Casimir bounds for Mn₁₃ as a ring of 12 with one edge capped

Sites 1, 2, 3, 4, 11, 12, 13 are Mn³⁺ (s = 2); sites 5…10 are Mn⁴⁺ (s = 3/2). H = Σ J Sᵢ·Sⱼ over 14 bonds (model values, cm⁻¹):
J = 40 on 4–5, 6–7, 7–8, 8–9, 10–11
J = −20 on 5–6, 9–10
J = 12 on 1–13, 2–13
J = −8 on 1–2, 1–12, 2–3, 3–4, 11–12
Bound E₀, the lowest of its 3.2×10⁸ energies, by splitting H into solvable pieces.

Bounds are rounded outwards (lower ones down, upper ones up). Gaps, the slack and its shares come from the printed numbers.

If H is a sum of pieces, E₀ is at least the sum of their lowest eigenvalues. S(A) sums the spins on the sites A, so S(A)² = Σ s(s+1) + 2Σ Sᵢ·Sⱼ. Two such spins of sizes a and b, coupled to c (written a ⊗ b → c), have S(A)·S(B) = [c(c+1) − a(a+1) − b(b+1)]/2. Images are under (1 2)(3 12)(4 11)(5 10)(6 9)(7 8).

Minimizing each bond, E₀ ≥ −5×8×2×2 − 2×12×2×(2 + 1) − 2×40×(3/2)×(2 + 1) − 2×20×(3/2)×(3/2) − 3×40×(3/2)×(3/2 + 1) = −1204. That would need S₁₃·S(1,2) = −2×6 = −12, below its minimum −10.

A star is a site with some of its neighbours. A linear program shares the couplings among stars:
  20 S₇·S(6,8) ≥ −20×(3/2)×(3 + 1) = −120; likewise S₈·S(7,9)
  12 S₁₃·S(1,2) ≥ −12×2×(4 + 1) = −120
  −8 S₁·S₂ ≥ −8×2×2 = −32
  −8 S₁·S₁₂ ≥ −8×2×2 = −32; likewise S₂·S₃
  −8 S₃·S₄ ≥ −8×2×2 = −32; likewise S₁₁·S₁₂
  40 S₄·S₅ ≥ −40×(3/2)×(2 + 1) = −180; likewise S₁₀·S₁₁
  −20 S₅·S₆ ≥ −20×(3/2)×(3/2) = −45; likewise S₉·S₁₀
  20 S₆·S₇ ≥ −20×(3/2)×(3/2 + 1) = −75; likewise S₈·S₉
Pairs in several pieces get their full J: 2×20 = 40 on 6–7, 7–8 (and pairs equivalent by symmetry). So E₀ ≥ −2×120 − 120 − 32 − 2×32 − 2×32 − 2×180 − 2×45 − 2×75 = −1120. Triangles such as S(1,2,13)² gain nothing.

Any state's mean energy bounds E₀ from above. A collinear state with 4, 7, 9, 10, 13 down frustrates 3–4 and gives −2×120 − 3×90 − 2×48 − 2×45 − 4×32 + 32 = −792. In a coupled state Sᵢ acts as gᵢS(A) (projection theorem), with g = 1 at first. Joining A to B adds the energy K times the product S(A)·S(B), where K = Σ J gᵢgⱼ over the bonds between them:
  Align S(1,2) to 4: g = 1/2, inner bonds −8×4 = −32.
  Align S(3,12) to 4: g = 1/2.
  Align S(6,8) to 3: g = 1/2.
  Align S(7,9) to 3: g = 1/2.
  S(6,8) with S(7,9), 3 ⊗ 3 → 0: product (0 − 12 − 12)/2 = −12, K = 3×40×(1/2)×(1/2) = 30, energy −360.
  S₁₀ with S₁₁, 3/2 ⊗ 2 → 1/2: product (0.75 − 3.75 − 6)/2 = −4.5, K = 40, energy −180; g scales by (3.75 − 4.5)/0.75 = −1 and 2.
  S(3,12) with S(10,11), 4 ⊗ 1/2 → 9/2: product (24.75 − 20 − 0.75)/2 = 2, K = −8×(1/2)×2 = −8, energy −16; g scales by (20 + 2)/24.75 = 8/9 and 1/9.
  S₄ with S₅, 2 ⊗ 3/2 → 1/2: product (0.75 − 6 − 3.75)/2 = −4.5, K = 40, energy −180; g scales by (6 − 4.5)/0.75 = 2 and −1.
  S(1,2) with S₁₃, 4 ⊗ 2 → 2: product (6 − 20 − 6)/2 = −10, K = 2×12×(1/2) = 12, energy −120; g scales by (20 − 10)/6 = 5/3 and −2/3.
  S(3,10,11,12) with S(4,5), 9/2 ⊗ 1/2 → 5: product (30 − 24.75 − 0.75)/2 = 2.25, K = −8×(4/9)×2 = −64/9, energy −16; g scales by (24.75 + 2.25)/30 = 9/10 and 1/10.
  S(1,2,13) with S(3,4,5,10,11,12), 2 ⊗ 5 → 7: product (56 − 6 − 30)/2 = 10, K = −2×8×(2/5)×(5/6) = −16/3, energy −160/3.
So E₀ ≤ −32 − 360 − 2×180 − 2×16 − 120 − 160/3 = −2872/3, with S = 7 carried by S(1…5,10,11,12,13).

method | certified E₀ | relative gap to −1018.0
14 bonds | ≥ −1204.0 | 18%
+ 19 stars | ≥ −1120.0 | 10%
+ 1 triangle | ≥ −1120.0 | 10%
+ mixtures of S(A)², S(B)², S(A)·S(B) on pairs, ≤ 6 connected sites, stars or bicliques (0.3 s) | ≥ −1120.0 | 10%
SDP, ⟨O†O⟩ ≥ 0 for O linear in the spins (42 moments, <0.1 s) | ≥ −1331.5 | 31%
SDP, O quadratic (1611 moments, 3 s) | ≥ −1025.5 | 0.74%
collinear | ≤ −792.0 | 22%
coupled | ≤ −957.3 | 6.0%
matrix-product state (80 multiplets kept, S = 6, 3 s) | ≤ −1018.0 | 0

Uncertified ⟨Sᵢ·Sⱼ⟩, averaged over images, in the matrix-product state (coupled state in brackets): 3.95 (4.00) on 1–2, 3.60 (3.33) on 1–12, −4.89 (−5.00) on 1–13, 2.98 (2.00) on 3–4, −4.31 (−4.50) on 4–5, 1.67 (0.00) on 5–6, −3.08 (−3.00) on 6–7, −2.66 (−3.00) on 7–8. The last split's slack, −1018 + 1120 = 102, divides among its pieces by how far their means in that state (from unrounded correlations) exceed their minima:
piece | mean | minimum | share with images
20 S₆·S₇ | −61.5 | −75 | 26%
−20 S₅·S₆ | −33.4 | −45 | 23%
−8 S₃·S₄ | −23.8 | −32 | 16%
40 S₄·S₅ | −172.3 | −180 | 15%
20 S₇·S(6,8) | −114.7 | −120 | 10%
−8 S₁·S₁₂ | −28.8 | −32 | 6%
12 S₁₃·S(1,2) | −117.3 | −120 | 3%
−8 S₁·S₂ | −31.60 | −32 | <0.5%
Rounding makes the shares total 99%.